Sturmian bounds for H₅⁴⁺ as a pentagon

Nuclei 1–5, each of charge 1, are fixed in order around a regular pentagon of side 4 about the origin of the xy plane, with 1 on the x axis. An electron in ℝ³, at distances r₁, …, r₅ from them, has H = −½Δ − 1/r₁ − … − 1/r₅ in atomic units. We enclose its ground energy E.

Bounds are rounded outwards (lower ones down, upper ones up). Gaps come from the printed bounds.

The point group D₅h makes all 5 sites equivalent. The table gives the distances Rᵢⱼ, the potential of the other charges Zⱼ, and ⟨H⟩ (rounded up) in each nucleus's own 1s orbital. Distances, overlaps and matrices are shown rounded, but used unrounded.
site | to 1 | to 2 | to 3 | to 4 | to 5 | Σ Zⱼ/Rᵢⱼ | 1s energy
1 | 0 | 4 | 6.47 | 6.47 | 4 | 0.809 | −1.30
Site 1 gives E ≤ −1.30, and merging all 5 units of charge gives E ≥ −12.5.

In the inner product of −½Δ + k²/2, k/rᵢ = Σₙ Pᵢₙ/n, where Pᵢₙ projects on the n² Sturmians of shell n about site i (hydrogen orbitals, all with exponent k). So H ≥ −k²/2 exactly when K = Σ ZᵢPᵢₙ/n is at most k (Birman–Schwinger). Past shell N, replacing 1/n by 1/(N+1) raises K and gives a lower bound on E, while replacing it by 0 gives an upper bound. As Σₙ Pᵢₙ = 1, either leaves a finite matrix.

For N = 1, K ≤ 2.5 + ½Σ ZᵢPᵢ₁, and that sum's nonzero eigenvalues are those of Mᵢⱼ = S(Rᵢⱼ)Zⱼ, with the overlap S(R) = (1+kR)e^(−kR). For a positive v, the top one lies between the least and greatest (Mv)ᵢ/vᵢ (Collatz–Wielandt). At k = 3.05, S(4) = 6.6×10⁻⁵ and the rest are under 0.0005. Each row sums to 1 + 2×6.6×10⁻⁵ + …, which unrounded is at most 1.001. So K ≤ 2.5 + 1.001/2 ≤ 3.05, and E ≥ −4.65125.
For the upper bound, K ≥ Σ ZᵢPᵢ₁. At k = 1.12, S(4) = 0.062 and S(6.47) = 0.0059. Each row sums to 1 + 2×0.062 + 2×0.0059, which unrounded is at least 1.135. So K reaches 1.135 ≥ 1.12, and E ≤ −0.6272.

For N = 2, K ≤ 5/3 + Σ Zᵢ(2Pᵢ₁/3 + Pᵢ₂/6). The ground state is positive, hence symmetric, which leaves 3 functions: the 1s, the 2s and the 2p that points away from the centroid, each summed over equivalent sites and divided by the root of their number. With w = kR, overlaps along a bond are e^(−w) times −2w²/3 (1s, 2s), 1+w−2w²/3+w³/3 (2s, 2s), 2w(1+w)/3 (1s, facing 2p), w(1+w−w²)/3 (2s, facing 2p), 1+w−w³/3 (parallel 2pσ) and 1+w+w²/3 (2pπ). At k = 2.35, let G be the Gram matrix, and d be 2.35 − 5/3 divided by 2Zᵢ/3 or Zᵢ/6. Then G ≤ diag(d) proves K ≤ k.
G | 1s | 2s | 2p | d
1s | 1.002 | −0.010 | −0.006 | 1.025
2s | −0.010 | 1.038 | 0.024 | 4.1
2p | −0.006 | 0.024 | 1.020 | 4.1
diag(d) − G has the positive pivots 0.0233, 3.06 and 3.08, so E ≥ −2.76125.

More shells, with k tuned, give these bounds in interval arithmetic. Only functions invariant under D₅h are needed, as the ground state is positive.
N | functions | tail 5/(N+1) | lower | upper | gap/(−E) | time
1 | 1 | 5/2 | −4.51 | −0.63 | 274% | 9 ms
2 | 3 | 5/3 | −2.73 | −0.77 | 138% | 8 ms
3 | 7 | 5/4 | −2.02 | −0.98 | 73% | 6 ms
4 | 13 | 1 | −1.68 | −1.17 | 36% | 7 ms
6 | 34 | 5/7 | −1.48 | −1.34 | 9.9% | 9 ms
8 | 70 | 5/9 | −1.443 | −1.391 | 3.7% | 20 ms
12 | 203 | 5/13 | −1.427 | −1.411 | 1.1% | 60 ms
16 | 444 | 5/17 | −1.4232 | −1.4161 | 0.50% | 0.3 s
20 | 825 | 5/21 | −1.4219 | −1.4180 | 0.28% | 1.4 s
From N = 12 to 20 the gap falls like N^−2.8. The upper bound passes site 1's −1.30 by N = 6. An uncertified Ritz calculation in 251 Gaussians gives −1.4203.

A cut only misprices the weight beyond it. Here, uncertified, are the N = 20 trial state's weights ⟨Pᵢₙ⟩ in percent, the Gaussians' ⟨1/rᵢ⟩ = −∂E/∂Zᵢ, and the same derivative of the N = 2 lower bound.
site | n=1 | 2 | 3 | 4 | 5 | 6 | 7 | n>7 | ⟨1/rᵢ⟩ | at N=2
1 | 13.3 | 9.4 | 11.7 | 17.0 | 17.6 | 11.3 | 7.2 | 12.5 | 0.352 | 1.09
So ⟨−½Δ⟩ ≈ −1.420 + 5×0.352 ≈ 0.34.

Multiplying every length by t, at N = 20, with the nuclear repulsion U ≥ 2.022/t:
t | E | gap/(−E) | E + U at least
0.25 | [−4.06149, −4.06081] | 0.017% | 4.02
0.5 | [−2.4404, −2.4391] | 0.053% | 1.60
0.75 | [−1.7770, −1.7749] | 0.12% | 0.919
1 | [−1.4219, −1.4180] | 0.28% | 0.600
1.25 | [−1.2084, −1.2013] | 0.59% | 0.409
1.5 | [−1.073, −1.060] | 1.2% | 0.275
2 | [−0.922, −0.896] | 2.9% | 0.0890